Effective mass along ∇z from the ground state's density, in a hexagonal lattice with space group P6̄

In the infinite continuum, H = −∇² + (∇²√ρ)/√ρ has ground state √ρ, where

ρ = 1 + 0.1 C₁ − 0.15 C₂ + 0.2 C₃
C₁ = sin x − sin y − sin(x − y)
C₂ = [cos x + cos y + cos(x − y)] cos z
C₃ = sin(2x − y) − sin(x − 2y) − sin(x + y)

The coordinates are the phases of the reciprocal basis vectors, in which ∇² = ∂x² + ∂x∂y + ∂y² + 1.5∂z². For small k along ∇z the lowest band is φ|k|². Bound φ = m/m*, which is also a mean-field condensate's superfluid fraction at this density.

Bounds are rounded outwards (lower ones down, upper ones up). Percentages come from the printed numbers.

For periodic u, the state √ρ exp(iκ(z + u)) has energy κ²J, where J = ⟨ρ|∇(z + u)|²⟩ is a mean over the cell. The best u is exact to order κ², so φ = min J/1.5. Subdividing the cell proves 0.42 ≤ ρ ≤ 1.58, so φ ≥ 0.42. By Cauchy–Schwarz, any conserved current also gives a lower bound. A uniform one gives φ ≥ 1/⟨1/ρ⟩ ≥ 0.89, and straight streamlines (Leggett) the mean of each line's harmonic mean, φ ≥ 0.98. At fixed z, ρ averages to 1, so no u(z) improves on φ ≤ 1.

Any u has a residual r = ∇·ρ∇(z + u), and correcting it would lower J by exactly ⟨r (−∇·ρ∇)⁻¹ r⟩. Replacing ρ there by its extremes puts the minimum between J − R/0.42 and J − R/1.58, where R = ⟨r (−∇²)⁻¹ r⟩. These nine waves are needed, with −∇²f = tf:

wave | t | mean square
f₁ = [cos x + cos y + cos(x − y)] sin z | 2.5 | 3/4
f₂ = [sin x − sin y − sin(x − y)] sin z | 2.5 | 3/4
f₃ = [sin 2x − sin 2y − sin(2x − 2y)] sin z | 5.5 | 3/4
f₄ = sin 2z | 6 | 1/2
f₅ = [cos x + cos y + cos(x − y)] sin 2z | 7 | 3/4
f₆ = [sin(3x − y) − sin(2x − 3y) − sin(x + 2y)] sin z | 8.5 | 3/4
f₇ = [sin(3x − 2y) − sin(2x + y) − sin(x − 3y)] sin z | 8.5 | 3/4
f₈ = [cos(2x − y) + cos(x − 2y) + cos(x + y)] sin 2z | 9 | 3/4
f₉ = [cos 2x + cos 2y + cos(2x − 2y)] sin 2z | 10 | 3/4

∇z·∇C₁ = 0, ∇z·∇C₂ = −1.5 f₁ and ∇z·∇C₃ = 0. So u = 0 has r = 0.225 f₁ and R = 0.225²×(3/4)/2.5 ≈ 0.01519, giving 0.975 ≤ φ ≤ 0.994, which gains nothing from below. Next vary u in f₁.

−∇·(C₁∇f₁) = −2 f₂ + (7/4) f₃
−∇·(C₂∇f₁) = (9/4) f₄ + (7/4) f₅ + (9/4) f₈ + (5/4) f₉
−∇·(C₃∇f₁) = 2 f₆ + 2 f₇

With coefficient c₁, J = 1.5 − 0.3375 c₁ + 1.875 c₁². Near its minimum, u = 0.09 f₁ has J ≈ 1.484813 and
r = 0.018 f₂ − 0.01575 f₃ + 0.030375 f₄ + 0.023625 f₅ − 0.036 f₆ − 0.036 f₇ + 0.030375 f₈ + 0.016875 f₉.
Then R ≈ 0.000595 (its largest parts being 19% from f₆, 19% from f₇ and 16% from f₂), so 0.98893 ≤ φ ≤ 0.98963. The best u has the symmetry of ∇z·∇ρ, and all such waves up to a cutoff give:

symmetrized waves in u | J/1.5 ≤ | φ ≥ | φ ≤ | width/(1 − φ) | time
3 with t ≤ 2.5 | 0.98981 | 0.98900 | 0.98960 | 5.7% | 3 ms
7 with t ≤ 5.5 | 0.98979 | 0.98903 | 0.98959 | 5.3% | 21 ms
16 with t ≤ 9 | 0.989473 | 0.989398 | 0.989453 | 0.52% | 1 ms
37 with t ≤ 16.5 | 0.989449 | 0.989426 | 0.989443 | 0.16% | 0.1 s
84 with t ≤ 27 | 0.98943884 | 0.98943760 | 0.98943851 | 0.0086% | 24 ms
187 with t ≤ 45 | 0.98943827 | 0.98943821 | 0.98943826 | 0.00047% | 23 ms

So 1.01067448 ≤ m*/m ≤ 1.01067454. Second order in ρ − 1 gives 1 − 0.01519/1.5, which is provably too high, by about 4.1% of 1 − φ. Along ∇x, φ lies in [0.9567, 0.9568], so that direction is heavier.

Changing the modulation gives:

ρ | second order | certified φ
1 + 0.05 C₁ − 0.075 C₂ + 0.1 C₃ | 0.9975 | [0.9974, 0.9975]
1 − 0.15 C₂ + 0.2 C₃ | 0.9899 | [0.9895, 0.9896]
1 + 0.1 C₁ + 0.2 C₃ | 1 | 1
1 + 0.1 C₁ − 0.15 C₂ | 0.9899 | [0.9896, 0.9897]